Casimir inequalities for the spin-(3/2, ½, ½) Heisenberg comb with two-spin teeth

Each cell n ∈ ℤ has spins aₙ, bₙ and cₙ of lengths 3/2, ½ and ½ (ħ = 1), and

H = Σₙ [4 (aₙ·aₙ₊₁ + bₙ·cₙ) + aₙ·bₙ].

Bound the ground-state energy per cell, e, in exact rationals by adding angular momenta.

Bounds and percentage ranges are rounded outwards (lower ends down, upper ends up). The gap and percentages come from the printed bounds.

Averaged over n, let x = ⟨aₙ·aₙ₊₁⟩, y = ⟨aₙ·bₙ⟩ and z = ⟨bₙ·cₙ⟩, so that e = 4x + y + 4z. A block here is two groups of spins, with one coupling inside each and one between them. The pairs in a group of total length A add up to [A(A + 1) − Σs(s + 1)]/2, and groups of lengths A ≥ B have a scalar product in [−B(A + 1), AB]. A block's lowest level is a linear inequality on the means, and a linear program combines these.

Single bonds give x ≥ −15/4, y ≥ −5/4 and z ≥ −3/4, so e ≥ −15 − 5/4 − 3 = −77/4 = −19.25.

Blocks of three spins:
- a₂·(a₁ + a₃) ≥ −3/2×(3 + 1), so x ≥ −3 (the last optimum had −15/4).
- b₁·(a₁ + c₁) ≥ −½×(2 + 1), so y + z ≥ −3/2 (was −2).
Then e = 4x + (y + z) + 3z ≥ −12 − 3/2 − 9/4 = −63/4 = −15.75. An optimal point is x = −3, y = −3/4, z = −3/4. Such blocks of four, five or six gain nothing in x, y and z alone.

All two-group blocks of up to six among seven consecutive spins (ordered a₁, b₁, c₁, a₂, …), with 15 unknowns, stay at −63/4.

From above, take products of blocks in which two groups at full length are coupled to their least total spin. The projection theorem gives the moments, and a bond between blocks has their product. Periods of 1, 2 and 3 cells were searched.
- Single spins, repeated every two cells: point a₁, c₁, b₂ up and b₁, a₂, c₂ down. Then x = −9/4, y = −3/4 and z = −1/4, so e ≤ −43/4 = −10.75.
- Pairs, repeated every two cells: couple b₁ with c₁ to a singlet, so that ⟨b₁·c₁⟩ = −3/4; likewise b₂ with c₂; point a₁ up and a₂ down. Then x = −9/4, y = 0 and z = −3/4, so e ≤ −12.
- Up to five spins: nothing lower was found.

Numerically, locally translation-invariant density matrices on 9 spins certify e ≥ −15.114 (2 s for the best cluster tried), and a matrix-product state of bond dimension 32 certifies e ≤ −14.434 (1 s). The gap between the rational bounds −63/4 and −12 is 3.75, about 26% of |e| ≈ 14.434. By the numerical bounds, the rational lower bound's own error is 16 to 36% of that gap.

The matrix-product state has x = −2.815, y = −0.257 and z = −0.729 (uncertified). Its excess over −63/4, which includes its own error, is the sum of each inequality's slack times its multiplier:

inequality | slack | multiplier | product
x ≥ −3 | 0.185 | 4 | 0.740
y + z ≥ −3/2 | 0.514 | 1 | 0.514
z ≥ −3/4 | 0.021 | 3 | 0.063

These products, from the rounded means, add up to 1.317.

With coupling J on the x and z bonds, e = Jx + y + Jz. Other blocks then matter too:
- a₂·(a₁ + b₂ + a₃) ≥ −3/2×(7/2 + 1), so 2x + y ≥ −27/4.

J | optimal x, y, z | e ≥
0 to 2/3 | −11/4, −5/4, −1/4 | −5/4 − 3J
2/3 to 8 | −3, −3/4, −3/4 | −3/4 − (15/4)J